Four bosons on a ring with a barrier

Four bosons (ħ = m = 1) move in the continuum on a ring of circumference 12, with −6 ≤ x ≤ 6, in the potential v(x) = 2χ[−0.5, 0.5], where χ is 1 on its interval and 0 elsewhere. They have the softened dipolar repulsion w(r) = 1/(r² + 1)^(3/2) along the chord r = (12/π)|sin(πΔx/12)|. E is the lowest level without flux. What does a flux Φ of half a quantum do?

Bounds, including those on w and one-particle levels, are rounded outwards (lower ones down, upper ones up). Gaps come from the printed numbers.

The lowest one-particle levels are:
Φ | orbital | free wavenumber | energy to first order in v | certified at least
0 | 1 | 0 | 0 + 0.167 | 0.032
0 | 2, 3 | ±(1/6)π | 0.137 + 0.167 ± 0.159 | 0.142, 0.291
0 | 4, 5 | ±(1/3)π | 0.548 + 0.167 ± 0.138 | 0.570, 0.799
½ | 1, 2 | ±(1/12)π | 0.034 + 0.167 ± 0.165 | 0.035, 0.129
Dropping w gives E ≥ 4 × 0.032 = 0.128, and w ≥ w(12/π) ≥ 0.016 for each of six pairs raises that to 0.224.

A preliminary trial state gives E ≤ 1. Bazley's inequality w ≥ P[P(w + c)⁻¹P]⁻¹P − c holds for any projection P and shift c > 0. If P keeps the orbital products with energy under the cutoff 1 + 6c, all others stay at or above 1, and a finite matrix gives the bound. Projected singly, the pairs in the orbitals (1,1,1,1), even or odd under exchange, would trade means for harmonic means:
pair | number | ⟨w⟩ | 1/⟨1/(w + 0.1)⟩ − 0.1
(1,1) even | 6 | 0.235 | 0.096
First order is about 0.128 + 6 × 0.235 ≈ 1.538. The cutoff 1.6 keeps 44 states and gives 0.880. The best trial state's main configurations in the first eight orbitals have these uncertified weights.
orbitals | energy | in that matrix's lowest state | in the best trial state
(1,1,1,1) | 4 × 0.032 = 0.128 | 0.5328 | 0.4506
(1,1,1,3) | 3 × 0.032 + 0.291 = 0.387 | 0.2320 | 0.2478
(1,1,2,2) | 2 × 0.032 + 2 × 0.142 = 0.348 | 0.1540 | 0.1618
(1,3,3,3) | 0.032 + 3 × 0.291 = 0.905 | 0.0162 | 0.0243
(1,2,3,4) | 0.032 + 0.142 + 0.291 + 0.570 = 1.035 | 0.0142 | 0.0227
(2,2,2,2) | 4 × 0.142 = 0.568 | 0.0189 | 0.0223
(1,1,4,4) | 2 × 0.032 + 2 × 0.570 = 1.204 | 0.0088 | 0.0149
all others | – | 0.0231 | 0.0556

Rayleigh–Ritz gives upper bounds, and gaps are relative to w's effect, 0.855.
c | cutoff | states | lower | upper | gap | time
0.1 | 1.6 | 44 | 0.88 | 1.02 | 16% | 60 ms
0.3 | 2.8 | 127 | 0.956 | 0.990 | 4.0% | 80 ms
0.7 | 5.2 | 411 | 0.9783 | 0.9833 | 0.58% | 0.18 s
1.5 | 10 | 1437 | 0.98191 | 0.98256 | 0.076% | 2.2 s
So 0.98191 ≤ E ≤ 0.98256. The trial state has ⟨Σw⟩ ≈ 0.620 and largest natural occupations 3.207, 0.489, 0.206, 0.067.

The same method encloses the other state.
state | bound without w | main orbitals and weight | lower | upper | minus E
lowest level at Φ = ½ | 0.140 | (1,1,1,1), 38% | 1.01768 | 1.01828 | [0.03512, 0.03637]
The flux raises the ground state by between 0.03512 and 0.03637.

Other repulsions give:
w | ground state at Φ = 0 | at Φ = ½ | shift
0.1/(r² + 1)^(3/2) | [0.25835, 0.25852] | [0.27639, 0.27652] | [0.01787, 0.01817]
0.25/(r² + 1)^(3/2) | [0.41699, 0.41757] | [0.44131, 0.44183] | [0.02374, 0.02484]
0.5/(r² + 1)^(3/2) | [0.6336, 0.6350] | [0.6642, 0.6656] | [0.0292, 0.0320]
1.5/(r² + 1)^(3/2) | [1.2630, 1.2678] | [1.2994, 1.3045] | [0.0316, 0.0415]